Replacing the long-range repulsion in a 10-dot piece of the triangular lattice by a short-range lower bound

The dots, with one orbital each, lie on a triangular grid:

 1   2
   3   4   5
 6   7   8   9
      10

The 17 nearest-neighbour bonds are 1–2–3–4–5, 6–7–8–9, 1–3, 2–4, 3–6, 3–7, 4–7, 4–8, 5–8, 5–9, 7–10 and 8–10. The Hamiltonian is H = −t Σ hᵢⱼ + U Σ nᵢ↑nᵢ↓ + Σ Vᵢⱼnᵢnⱼ, where hᵢⱼ = Σσ (c†ᵢσ cⱼσ + h.c.) hops along a bond. Here t = 1 and U = 12, so energies are in units of t. The last sum has each pair of dots once. At r spacings apart, Vᵢⱼ is 6/r rounded to 0.01.

E₀ is the lowest energy of this finite extended Hubbard model with four electrons. How much of the repulsion can a short-range model keep, while staying below it as an operator?

Bounds are rounded outwards (lower ones down, upper ones up), and the uniform repulsion W is rounded down. Errors come from the printed numbers.

Up to one-body terms the repulsion is ½Σᵢⱼ Vᵢⱼnᵢnⱼ, with Vᵢᵢ = U. Its rows for inequivalent dots are:
dot 1: 12.00, 6.00, 6.00, 3.46, 2.27, 3.46, 3.00, 2.27, 1.73, 2.00
dot 2: 6.00, 12.00, 6.00, 6.00, 3.46, 3.00, 3.46, 3.00, 2.27, 2.27
dot 3: 6.00, 6.00, 12.00, 6.00, 3.00, 6.00, 6.00, 3.46, 2.27, 3.00
dot 4: 3.46, 6.00, 6.00, 12.00, 6.00, 3.46, 6.00, 6.00, 3.46, 3.46
dot 6: 3.46, 3.00, 6.00, 3.46, 2.27, 12.00, 6.00, 3.00, 2.00, 3.46
dot 7: 3.00, 3.46, 6.00, 6.00, 3.46, 6.00, 12.00, 6.00, 3.00, 6.00

Put xᵢ = nᵢ − ρᵢ, with ρ = (0.64, 0.34, 0.26, 0.14, 0.34, 0.59, 0.2, 0.26, 0.64, 0.59) rounded from the symmetry-averaged density of H's numerical ground state, so that Σxᵢ = 0; all eigenvalues below are on such neutral vectors. If V − W is positive semidefinite on them, dropping ½x·(V − W)x can only lower the energy. This is Onsager's argument, and it leaves the repulsion W and a one-body potential. The simpler model's ground state, tried in the full H, also gives an upper bound. A uniform on-site W can be as large as V's least eigenvalue, 3.717, whose charge pattern is (0.21, −0.30, −0.29, 0.68, −0.30, 0.15, −0.23, −0.29, 0.21, 0.15). With W = 3.71, the dropped term's mean in H's numerical ground state is spread over V's eigenvectors as follows.

eigenvalue v | ⟨x²⟩ along it | ½(v − 3.71)⟨x²⟩
3.717 | 0.2559 | 0.001
4.151 | 0.2270 | 0.050
4.604 | 0.3237 | 0.145
5.582 | 0.3581 | 0.335
5.585 | 0.4153 | 0.389
8.458 | 0.2098 | 0.498
8.975 | 0.2138 | 0.563
13.002 | 0.1299 | 0.604
17.243 | 0.0451 | 0.305

A small semidefinite program then chooses, for each of two ranges, a W that is positive semidefinite on neutral vectors and makes that mean nearly least, and V − W ⪰ 0 is checked exactly after rounding. The table has one entry of each symmetry class where some W isn't 0.

dot or pair | V | W on-site | W up to one bond
1 | 12.00 | 5.51 | 8.45
2 | 12.00 | 4.84 | 8.08
3 | 12.00 | 3.35 | 7.52
4 | 12.00 | 1.88 | 7.40
6 | 12.00 | 6.26 | 7.35
7 | 12.00 | 3.67 | 7.75
1–2 | 6.00 | 0 | 2.82
1–3 | 6.00 | 0 | 2.38
2–3 | 6.00 | 0 | 2.32
2–4 | 6.00 | 0 | 1.96
3–4 | 6.00 | 0 | 1.96
3–6 | 6.00 | 0 | 1.91
3–7 | 6.00 | 0 | 2.04
4–7 | 6.00 | 0 | 1.94
6–7 | 6.00 | 0 | 2.08

Each interacting model's energy is certified by Cholesky factorization in every spin sector, in about 0.4 s. The best determinant found, which breaks spin symmetry with |n↑ − n↓| up to 0.68, gives 11.711, which is 0.460 above the last row's upper bound. Errors are measured from that bound, as shares of this correlation energy.

W | largest eigenvalue of V − W | dropped term's mean in H's state | Σ⟨nᵢ↑nᵢ↓⟩ in the simpler model | E₀ ≥ | E₀ ≤ | lower bound's error
none (Hartree) | 17.24 | 6.931 | 0.53 | 1.265 | 16.647 | 2171%
uniform on-site | 13.53 | 2.890 | 0.19 | 7.536 | 12.781 | 808%
on-site | 12.52 | 1.760 | 0.14 | 8.825 | 12.523 | 527%
up to one bond | 4.46 | 0.595 | 0.07 | 10.614 | 11.304 | 138%
all of V | 0.00 | 0.000 | 0.06 | 11.250 | 11.251 | –

A lower bound loses the dropped mean plus whatever the simpler model gains by relaxing: in the row “on-site”, 1.760 + 0.666 = 2.426. Cutting V off in the fluctuations x, while keeping the one-body potential, isn't safe. Taking U alone or U and the bonds' Vᵢⱼ as W leaves least eigenvalues of −8.28 and −8.26 in V − W, and gives energies of about 16.103 and 11.504, both above E₀.